Antiferromagnetic spin-1 bosons on the edge-centred diamond lattice at filling 1

Each site of the infinite edge-centred diamond lattice (a B site divides each bond of a diamond lattice of A sites) holds any number of spin-1 bosons, with Cartesian components a, b, c, total number n and total spin S. An A site (1/3 of all) has 4 neighbours, and a B site has 2 neighbours.
H = −Σ_⟨ij⟩ K_ij + Σ u_i, with K_ij = a_i†a_j + b_i†b_j + c_i†c_j + h.c. and u = 6n(n − 1) + (3/2)(S² − 2n).
Bound e, the lowest energy per site at mean density ⟨n⟩ = 1.

Bounds and percentage ranges are rounded outwards (lower ends down, upper ends up). Gaps and other percentages come from the printed numbers.

Anderson's bound writes H as a sum of overlapping cluster Hamiltonians h, each at least its lowest level. A chemical potential handles the density: replacing u by v = u − 3n shifts e by −3. Each h conserves N = Σ n, so small N can be diagonalized (levels at or near the minimum are rounded down, to certified floors). For the tail of large N, h is bounded by a sum of one-site floors, since ±K_ij ≤ n_i + n_j, and S² ≥ 0 gives u ≥ −9n + 6n².
A bond, from A to B, has h = −K₁₂ + ¼v₁ + ½v₂. For N = 0…4 the lowest levels are 0, −2.193, −3.4197, −2.682, −1.156. For whole n the floor is 1.5n² − 4n ≥ 5n − 13.5 on A and 3n² − 7n ≥ 5n − 12 on B, so h ≥ 5N − 25.5, which is at least −0.5 from N = 5 on. So e ≥ 3 + 4/3 × (−3.4197) ≥ −1.560.

Trial states bound e from above. The best Gutzwiller product of one-site states that was found has probabilities P(0), P(1), … ≈ 0.142, 0.704, 0.151, 0.003, <0.001, … with a condensate amplitude of 0.76 on A, and 0.104, 0.800, 0.095, 0.001, <0.001, … with a condensate amplitude of 0.64 on B. From its unrounded amplitudes, on-site energy 0.92 and hopping −1.292 give e ≤ −0.372. Products of clusters of 2 and 1 sites, holding 1/4 of the bonds, give −0.418. A pair gas starts from n = 1 everywhere, each site in its lowest state, with energy 0. Exciting a bond to the normalized first-order correction to its two sites costs Δ = 90/11, with matrix element τ = 1.8091. Let ψ be the square root of a distribution that excites disjoint bonds with weight y² each, y = 0.18. As ψ ≥ 0 and no off-diagonal element of H is positive, other hops can be dropped, and a bond that is excited with probability w adds at most w(Δ − 2τ/y). The monomer–dimer recursion gives w ≥ 0.027949. With 4/3 bonds per site that adds at most −0.4441, so e ≤ −0.444.

In the table, a cluster's bonds first have equal weights within a class, each with its share of its ends. Then each u, n and bond gets its own weight. The chemical potential is optimized for every entry. Sectors up to the listed N are certified one by one, on symmetric states, which hold the lowest level by Perron–Frobenius. Gaps from the reweighted bounds to −0.444 are relative to T = 0.749, the size of the retained hopping energy in the pair gas.
clusters | sites | N ≤ | states in the largest sector | e ≥ (equal) | e ≥ (reweighted) | gap | seconds
bonds | 2 | 11 | 4368 | −1.560 | −1.560 | 149% | 0.2
pairs of adjacent bonds | 3, 3 | 8 | 6582 | −1.064 | −1.024 | 77% | 1

Once averaged over the lattice's symmetries, a state has the same ⟨n⟩, ⟨u⟩ and ⟨K⟩ throughout each class, and reweighting exploits that. The optimum of the equally weighted pairs of adjacent bonds has these uncertified averages:
part | averages | its best share of the class's u or K
α: 1 A site of degree 2 | ⟨n⟩ = 1.04, ⟨u⟩ = 1.17 | 0.07
β: 2 B sites of degree 1 | ⟨n⟩ = 0.98, ⟨u⟩ = 0.55 | 0.02
2 bonds α–β | ⟨K⟩ = 1.40 | 0.04
γ: 1 B site of degree 2 | ⟨n⟩ = 1.00, ⟨u⟩ = 0.79 | 0.98
δ: 2 A sites of degree 1 | ⟨n⟩ = 1.00, ⟨u⟩ = 0.77 | 0.93
2 bonds γ–δ | ⟨K⟩ = 1.36 | 0.96
After reweighting, ⟨u⟩ = 0.79 on A sites, ⟨u⟩ = 0.79 on B sites and ⟨K⟩ = 1.36 on bonds. Leaving the weights of n, of u or of the bonds unoptimized gives −1.049, −1.062 or −1.045. With all weights free, also making equivalent sites agree on every P(n) up to n = 4 gives −1.016. Thus −1.016 ≤ e ≤ −0.444, and the Gutzwiller bound is too high by 9.6% to 86% of T.

With the hopping scaled by s, using reweighted pairs of adjacent bonds:
s | e ≥ | Gutzwiller e ≤
1/4 | −0.067 | 0.000
1/2 | −0.274 | 0.000
3/4 | −0.605 | −0.101
5/4 | −1.502 | −0.733
3/2 | −2.020 | −1.156
2 | −3.145 | −2.124
As e is concave in s, the true hopping energy at s = 1 is at least (−3.145 + 0.444)/1 = −2.701 and at most (−0.444 + 0.067)/0.75 < −0.502.